Ground-state bootstrap of a soft mode with two components

On the whole of ℝ², with ħ = 1, H = ½(p_x² + p_y²) + V and
  V = (x² + y²) + 0.5(x² + y²)² + x²y² + 0.1(x² + y²)³ + 0.5x².
Bound the ground energy E₀ on both sides.

Bounds, including derived ones, are rounded outwards (lower ones down, upper ones up). Widths and growth factors come from the printed numbers, and keep two significant digits.

Expanded, V = 0.1x⁶ + 0.3x⁴y² + 0.3x²y⁴ + 0.1y⁶ + 0.5x⁴ + 2x²y² + 0.5y⁴ + 1.5x² + y². The ground state is invariant under y → −y and x → −x. The partial derivatives of V are
  V_x = 0.6x⁵ + 1.2x³y² + 0.6xy⁴ + 2x³ + 4xy² + 3x
  V_y = 0.6x⁴y + 1.2x²y³ + 0.6y⁵ + 4x²y + 2y³ + 2y
Stationarity, ⟨[H, O]⟩ = 0, gives
  O = xp_x: ⟨p_x²⟩ = 0.6⟨x⁶⟩ + 1.2⟨x⁴y²⟩ + 0.6⟨x²y⁴⟩ + 2⟨x⁴⟩ + 4⟨x²y²⟩ + 3⟨x²⟩
  O = yp_y: ⟨p_y²⟩ = 0.6⟨x⁴y²⟩ + 1.2⟨x²y⁴⟩ + 0.6⟨y⁶⟩ + 4⟨x²y²⟩ + 2⟨y⁴⟩ + 2⟨y²⟩
So E₀ = ⟨ε⟩, with ε = 0.4x⁶ + 1.2x⁴y² + 1.2x²y⁴ + 0.4y⁶ + 1.5x⁴ + 6x²y² + 1.5y⁴ + 3x² + 2y².

Every state has ⟨O†O⟩ ≥ 0, and the ground state also has ⟨O†[H, O]⟩ ≥ 0, as O cannot lower its energy. For O = ∂_x + W, with a polynomial W, these are ⟨P⟩ ≥ 0 and ⟨N⟩ ≥ 0, where
  P = xV_x + W² − W_x, N = ½V_xx − 2WV_x + 0.5|∇W|², and likewise in the other variables.

From below:
  O = ∂_x + 2.1x + 0.3x³ + 0.5xy²: P₁ = 0.69x⁶ + 1.5x⁴y² + 0.85x²y⁴ + 3.26x⁴ + 6.1x²y² + 6.51x² − 0.5y² − 2.1
  O = ∂_y + 1.8y + 0.5x²y + 0.3y³: P₂ = 0.85x⁴y² + 1.5x²y⁴ + 0.69y⁶ + 5.8x²y² + 3.08y⁴ − 0.5x² + 4.34y² − 1.8
  ε − 0.493P₁ − 0.511P₂ = 0.05983x⁶ + 0.02615x⁴y² + 0.01445x²y⁴ + 0.04741y⁶ − 0.10718x⁴ + 0.0289x²y² − 0.07388y⁴ + 0.04607x² + 0.02876y² + 1.9551
This equals 1.952 + 0.0375x²y² + Σ vᵀGv, where the positive pivots of G's Gaussian elimination show that it is a sum of squares:
  v = (y², x², 1), G = [0.00392, 0.00241, −0.00222; 0.00241, 0.00242, −0.002065; −0.00222, −0.002065, 0.0031], pivots ≈ 0.0039, 9.4×10⁻⁴, 0.0013
  v = (x³, x), G = [0.05983, −0.0548; −0.0548, 0.0502], pivots ≈ 0.060, 7.1×10⁻⁶
  v = (y³, x²y, y), G = [0.04741, 0.007225, −0.0389; 0.007225, 0.02615, −0.00671; −0.0389, −0.00671, 0.0332], pivots ≈ 0.047, 0.025, 0.0013
Hence E₀ ≥ 1.952.

From above:
  O = ∂_x + 1.2x + x³ + 2.1xy²: P₃ = 1.6x⁶ + 5.4x⁴y² + 5.01x²y⁴ + 4.4x⁴ + 9.04x²y² + 1.44x² − 2.1y² − 1.2
  O = ∂_x + 2.4x + 0.1xy²: N₄ = −0.12x⁶y² − 0.24x⁴y⁴ − 0.12x²y⁶ − 2.88x⁶ − 6.16x⁴y² − 3.68x²y⁴ − 8.1x⁴ − 17.98x²y² + 0.305y⁴ − 11.4x² + 2.24y² + 4.38
  O = ∂_y + 0.8y + 2.2x²y + 1.2y³: P₅ = 5.44x⁴y² + 6.48x²y⁴ + 2.04y⁶ + 7.52x²y² + 3.92y⁴ − 2.2x² − 0.96y² − 0.8
  O = ∂_y + 2.2y + 0.2x²y + 0.1y³: N₆ = −0.24x⁶y² − 0.6x⁴y⁴ − 0.48x²y⁶ − 0.12y⁸ − 4.24x⁴y² − 6.88x²y⁴ − 3.04y⁶ + 0.32x⁴ − 16.46x²y² − 7.655y⁴ + 2.44x² − 5.14y² + 3.42
  −ε − 0.23P₃ − 0.31N₄ − 0.34P₅ − 0.37N₆ = 0.126x⁶y² + 0.2964x⁴y⁴ + 0.2148x²y⁶ + 0.0444y⁸ + 0.1248x⁶ − 0.8132x⁴y² − 0.8691x²y⁴ + 0.0312y⁶ − 0.1194x⁴ + 1.028x²y² − 0.095y⁴ + 0.048x² + 0.0168y² − 2.0752
This equals −2.092 + Σ vᵀGv:
  v = (y⁴, x²y², 1), G = [0.0444, −0.0246, −0.0248; −0.0246, 0.0184, 0.0134; −0.0248, 0.0134, 0.0168], pivots ≈ 0.044, 0.0048, 0.0029
  v = (xy², x³, x), G = [0.0829, −0.0886, 0.0251; −0.0886, 0.1248, −0.0597; 0.0251, −0.0597, 0.048], pivots ≈ 0.083, 0.030, 0.0045
  v = (y³, y), G = [0.0312, −0.0227; −0.0227, 0.0168], pivots ≈ 0.031, 2.8×10⁻⁴
  v = (xy³, x³y, xy), G = [0.264, 0.139, −0.476; 0.139, 0.126, −0.318; −0.476, −0.318, 0.951], pivots ≈ 0.26, 0.053, 0.0068
Hence E₀ ≤ 2.092.

Give weight 1 to x and y and weight 3 to each momentum. Both conditions, for all O up to a total weight, and stationarity, for products of two such O, form a semidefinite program in the moments. Its least and greatest ⟨H⟩ bound E₀, and its duals are checked exactly. The width between the bounds is relative to the zero-point energy, E₀ − min V ≈ 1.96.

constraints | free moments | lower | upper | width | seconds
⟨V⟩ with position moments only | 9 | 0 | none | — | 0.03
weight 3, without ⟨O†[H, O]⟩ ≥ 0 | 9 | 1.9585 | none | — | 0.03
weight 3 (12 operators) | 12 | 1.9585 | 2.13 | 0.088 | 0.07
weight 4 (21 operators) | 21 | 1.9624 | 1.96502 | 0.0013 | 0.1
weight 5 (33 operators) | 31 | 1.964427 | 1.964481 | 2.8×10⁻⁵ | 0.2
weight 6 (51 operators) | 42 | 1.96446649 | 1.96446721 | 3.7×10⁻⁷ | 0.4
weight 7 (75 operators) | 57 | 1.96446688 | 1.96446689 | 5.1×10⁻⁹ | 1

Trial states give E₀ ≤ 1.9697 (Hartree product) and E₀ ≤ 1.96446689 (44 oscillator states a variable). The bootstrap's upper bound passes the first at weight 4.

With constraints left out at weight 4, each bound's distance from the opposite end of the best interval, [1.96446688, 1.96446689], grows by the factor in brackets:

restriction | lower | upper
momenta appear in no product | 1.9585 (×2.9) | 2.08 (×210)
no O above weight 3 mixes variables | 1.9585 (×2.9) | 2.032 (×120)
⟨O†[H, O]⟩ ≥ 0 only to weight 3, stationarity kept | 1.9588 (×2.7) | 1.96502 (×1.0)
⟨O†O⟩ only to weight 3 | 1.9585 (×2.9) | 2.13 (×300)
no O of weight 4 acts on y | 1.9585 (×2.9) | 2.08 (×210)

The same constraints bound other means. The further columns are uncertified.

mean of | certified at weight 4 | a loose optimum at weight 3, without ⟨O†[H, O]⟩ ≥ 0 | Hartree product state
x² | [0.2099, 0.2117] | 0.2116 | 0.21
y² | [0.2296, 0.2320] | 0.23 | 0.23
x²y² | [0.0444, 0.0479] | 0.045 | 0.048
x⁴ | [0.1274, 0.1323] | 0.1350 | 0.13
p_x² | [1.1900, 1.1935] | 1.19 | 1.20

The loose optimum has ⟨x⁴⟩/⟨x²⟩² = 3.02, while the true ratio is in [2.84, 3.01]. The covariance of x² and y² is in [−0.0048, −0.0002], so they are anticorrelated. The variance of x is at least 0.209, so the dipole sum rule makes its polarizability at least 4 × 0.209² ≥ 0.174.